Bounds from concavity in the Hubbard model on the chain at n = 1

Spin-½ electrons move on an infinite one-dimensional lattice. The bonds are j–(j+1). Each site has two bonds.

  H = −Σ_bonds t T_ij + Σ_sites (U/2) q_i²,

with T_ij = Σ_σ (c†_iσ c_jσ + h.c.) and q_i = n_i − 1. Here t = 1 and U = 8. There is n = 1 electron per site, and e is the ground-state energy per site. What do energy bounds at other values of U prove about w = ⟨∂H/∂U⟩ per site, in any ground state at U = 8?

Bounds on e and w are rounded outwards (lower ones down, upper ones up). Gaps come from the printed numbers.

Here w = 0.5⟨q_i²⟩, averaged over equivalent terms. The ground state at U = 8 is a trial state at any other U, so e(U) ≤ e(8) + (U − 8)w. A lower bound at a larger U therefore limits w from below, and one at a smaller U from above.

Lower bounds come from Anderson's argument. In a symmetry-averaged state equivalent terms have equal means, so one cell of H has the same mean as any cluster operator h with the same total coefficient for each type of term. That mean is at least the lowest level of h over all particle numbers. The coefficients are optimized on the sites 0 1 2 3, and then on 0 1 2 3 4 5 6 7, there with T_ij and S_i·S_j allowed on further pairs (S_i the spin at i), in 8 s a point. Upper bounds are from matrix-product states of bond dimension up to 56. The gap between the two is given relative to the energy that the upper bound gains over uncorrelated sites, filled at random so as to minimize just the on-site terms. These have energy 0.

At U = 8, with sites numbered from 1 as listed, the coefficients on four sites round to
  h = −0.5(T_12 + T_34)/2 − 0.5 T_23 + 0.18(q_1² + q_4²)/2 + 3.82(q_2² + q_3²)/2.
With 0, 1, 2, … electrons the lowest levels are about 4.00, 1.56, −0.14, −0.27, −0.376, −0.27, −0.14, 1.56, 4.00. The proved minimum gives e ≥ −0.3761.

At U = 16, the coefficients on four sites round to
  h = −0.5(T_12 + T_34)/2 − 0.5 T_23 + 0.11(q_1² + q_4²)/2 + 7.89(q_2² + q_3²)/2.
The levels are about 8.00, 3.54, −0.05, −0.12, −0.189, −0.12, −0.05, 3.54, 8.00. The proved minimum gives e ≥ −0.1886.

The table's other lower bounds, including all those on 8 sites, come from separate certificates that are not shown. Unless stated otherwise, what follows uses the better lower bound in each row.
U | lower bound, 4 sites | lower bound, 8 sites | upper bound | gap
0 | −1.4143 | −1.3066 | – | –
2 | −0.9809 | −0.8756 | – | –
4 | −0.6802 | −0.5916 | −0.5736 | 3.1%
6 | −0.4916 | −0.4299 | – | –
8 | −0.3761 | −0.3344 | −0.3275 | 2.1%
12 | −0.2519 | −0.2296 | – | –
16 | −0.1886 | −0.1741 | −0.1707 | 2.0%
24 | −0.1254 | −0.1170 | – | –
32 | −0.0940 | −0.0880 | – | –

The chords from U = 8 are:
  to 0: w ≤ (−0.3275 + 1.3066)/8 ≤ 0.123
  to 2: w ≤ (−0.3275 + 0.8756)/6 ≤ 0.092
  to 4: w ≤ (−0.3275 + 0.5916)/4 ≤ 0.067
  to 6: w ≤ (−0.3275 + 0.4299)/2 ≤ 0.052
  to 12: w ≥ (−0.2296 + 0.3275)/4 ≥ 0.024
  to 16: w ≥ (−0.1741 + 0.3275)/8 ≥ 0.019
  to 24: w ≥ (−0.1170 + 0.3275)/16 ≥ 0.013
  to 32: w ≥ (−0.0880 + 0.3275)/24 ≥ 0.009
So 0.024 ≤ w ≤ 0.052, from U = 12 and 6. The trial state has 0.037 (uncertified). With four sites the range is 0.018 to 0.083.

At U = 4 the best chords go to 6 and 2: w ≥ (−0.4299 + 0.5736)/2 ≥ 0.071 and w ≤ (−0.5736 + 0.8756)/2 ≤ 0.151, against 0.100 in the trial state.
At U = 16 the best chords go to 24 and 12: w ≥ (−0.1170 + 0.1707)/8 ≥ 0.006 and w ≤ (−0.1707 + 0.2296)/4 ≤ 0.015, against 0.010 in the trial state.
Thus w falls by at least 0.056 from U = 4 to 16. Concavity also fills in the table: e(10) is at least the average of −0.3344 and −0.2296, so at least −0.2820, and at most −0.3275 + 2 × (0.052) ≤ −0.2235.